The third [3,1]S° level of four electrons on a many-valley donor of charge 18, by projecting the repulsion

In an isotropic effective-mass model, four electrons with spin and valley labels are bound to a fixed charge Z = 18. In the continuum and in effective hartree, H = Σᵢ(pᵢ²/2 − 18/rᵢ) + Σᵢ<ⱼ 1/rᵢⱼ. The sector [3,1]S° has an orbital function of Young symmetry [3,1] (three electrons can share an orbital, but not four), L = 0 and odd parity, with multiplets at E₁ ≤ E₂ ≤ …. Enclose E₃.

Bounds and ranges are rounded outwards (lower ends down, upper ends up), with the blocks' levels rounded down. The shares kept and each step's gap come from the printed numbers.

Without repulsion the orbitals lie at −162/n², and [3,1]S° begins with 1s2p²3p at −261; 1s2p²4p at −253.125; 1s2p²5p at −249.48; 1s2p²6p at −247.5. So E₃ ≥ −249.48. As Z → ∞ the third level becomes 1s2p²5p. The hydrogenic Slater integrals of 1s2p²5p, in units of Z, are F⁰ = 59/243, G¹ = 112/2187 for 1s2p; F⁰ = 0.03949, G¹ = 0.002787 for 1s5p; F⁰ = 93/512, F² = 45/512 for 2p²; F⁰ = 0.03648, F² = 0.004795, G⁰ = 0.001446, G² = 0.001906 for 2p5p.

For a projector P on pair functions, Cauchy–Schwarz gives 1/r₁₂ ≥ P(P r₁₂ P)⁻¹P (Bazley). With a single function this replaces ⟨1/r₁₂⟩ by 1/⟨r₁₂⟩. At Z = 18 the six pairs of 1s2p²5p [3,1]S° are:
pair | number | ⟨1/r₁₂⟩ | ⟨r₁₂⟩ | share kept
1s2p [1,1]P° | 1/2 | F⁰ − G¹/3 = 4.063 | 0.2990 | 82%
1s2p [2]P° | 3/2 | F⁰ + G¹/3 = 4.678 | 0.2838 | 75%
1s5p [2]P° | 1 | F⁰ + G¹/3 = 0.7275 | 2.030 | 68%
2p² [1,1]Pᵉ | 1 | F⁰ − F²/5 = 2.953 | 0.4010 | 84%
2p5p [1,1]Pᵉ | 1/2 | F⁰ − F²/5 + G⁰ − G²/5 = 0.6585 | 2.051 | 74%
2p5p [2]Pᵉ | 3/2 | F⁰ − F²/5 − G⁰ + G²/5 = 0.6202 | 2.053 | 79%
Summed over pairs, that keeps 10.9 of a repulsion of 14.0.

Let P cover all pairs from 1s, 2p–5p, so that an electron outside this set feels no repulsion. Lower all omitted orbitals of each l to the first of them, written for instance ≥6p (Fox). This comparison Hamiltonian splits into blocks. The inner block, with all four in the set, has 24 states, starting at −246.655, −240.566 and −237.822. The others have infinitely degenerate levels. Here are the lowest few, one for each symmetry of the core, which is named by its largest component:
1s2p² [2,1]Pᵉ + ≥6p: −233.007 − 162/36 ≥ −237.507
1s2p [1,1]P° + ≥3d, ≥3d: −198.972 − 162/9 − 162/9 ≥ −234.972
1s2p [2]P° + ≥3d, ≥3d: −198.734 − 162/9 − 162/9 ≥ −234.734
1s2p3p [3]Pᵉ + ≥6p: −213.767 − 162/36 ≥ −218.267
No such block undercuts −237.822, so E₃ ≥ −237.822.

Next we add hydrogenic shells or compact orbitals r^(l+j) exp(−14.4r), j = 0, 1, …, whose one-electron levels are also replaced by lower bounds. Compact (1,1) means one s and one p in all. At each step E₃ lies above the lesser of the two block columns, and below full CI in the same orbitals, all verified in interval arithmetic. Gaps are relative to 13.381, the best CI energy's rise above −249.48, and times leave out the integrals and the other moves.
step | added | states | inner block's third level | lowest other block | CI | gap | seconds | other moves tried, and their gaps
1 | 1s, 2p–5p | 24 | −237.822 | [2,1]Pᵉ + ≥6p at −237.507 | −235.364 | 18% | 0.1 | –
2 | compact (1,1) | 100 | −236.996 | [2,1]Pᵉ + ≥6p at −236.699 | −235.546 | 11% | 0.05 | 6p: 14%
3 | compact (2,2,1) | 510 | −236.530 | [2,1]Pᵉ + ≥6p at −236.269 | −235.689 | 6.3% | 0.2 | 6p: 7.2%
4 | 6p | 812 | −236.485 | [2,1]Pᵉ + ≥7p at −235.076 | −236.046 | 3.3% | 0.3 | compact (3,3,2,1): 4.5%; 3d: 6.2%
5 | compact (3,3,2,1) | 2680 | −236.352 | [2,1]Pᵉ + ≥7p at −234.972 | −236.070 | 2.1% | 0.6 | 7p: 3.0%; 3d: 3.2%
6 | compact (5,4,3,2) | 7608 | −236.283 | [2,1]Pᵉ + ≥7p at −234.922 | −236.084 | 1.5% | 1.7 | 7p: 1.9%; 3d: 2.1%
7 | compact (7,6,5,4,3) | 51236 | −236.213 | [2,1]Pᵉ + ≥7p at −234.867 | −236.099 | 0.85% | 18 | 7p: 1.3%; 3d: 1.4%
Thus −236.213 ≤ E₃ ≤ −236.099, from step 7.

These diagnostics are uncertified, and use unrounded values. The last CI state's repulsion of 12.8 comes mainly from the pair symmetries below. The fourth column is the share that the projection misses in each step's own CI state. The last is how far the third inner level, whichever state that then is, falls if this symmetry's repulsion is dropped.
symmetry | pairs | repulsion | missed at steps 1–7 | fall
[2]P° | 2.50 | 7.04 | 21%, 7.0%, 3.9%, 3.5%, 2.4%, 1.8%, 1.2% | 7.20
[1,1]Pᵉ | 1.50 | 2.99 | 12%, 6.8%, 2.2%, 1.6%, 0.67%, 0.49%, 0.23% | 3.03
[1,1]P° | 0.50 | 1.93 | 12%, 3.4%, 1.1%, 1.1%, 0.63%, 0.39%, 0.19% | 1.97
[2]Pᵉ | 1.50 | 0.801 | 21%, 11%, 5.9%, 1.8%, 0.96%, 0.63%, 0.45% | 0.824
In all 0.096 is missed, 85% of it in [2]P° pairs, against a last gap of 0.114. Traces aside, the CI state (in brackets, the inner block's) has 1.000 (1.000) s and 3.000 (3.000) p electrons, and in unscreened orbitals it includes 76% (77%) 1s2p²5p, 16% (14%) 1s2p²6p, 4.7% (4.5%) 1s2p²4p and 0.89% (0.87%) 1s2p3p5p.

Only a core of unnatural parity couples with a free electron to S°. The [3,1]S° continuum starts at the lowest [2,1]Pᵉ level of three electrons, which a separate calculation puts in [−231.56, −231.47]. So E₃ is bound by 4.53 to 4.75. Step 7's other eigenvalues put E₁ in [−244.811, −244.703] and E₂ in [−238.890, −238.781]. With the inner block's next level in place of its third, the lower bound on E₄ first clears −236.099 at step 4, with −235.076, and reaches −234.867 at step 7, which proves E₄ − E₃ ≥ 1.232.

Beyond first order, Δ = E₃ + (77/100)Z² − 0.77712Z lies in [−0.722, −0.607]. Projection and CI at other charges give:
Z = 6 (1s, 2p–9p, 3d + 25 compact): E₃ in [−23.690, −23.672], Δ in [−0.633, −0.614]
Z = 10 (1s, 2p–7p, 3d + 25 compact): E₃ in [−69.887, −69.844], Δ in [−0.659, −0.615]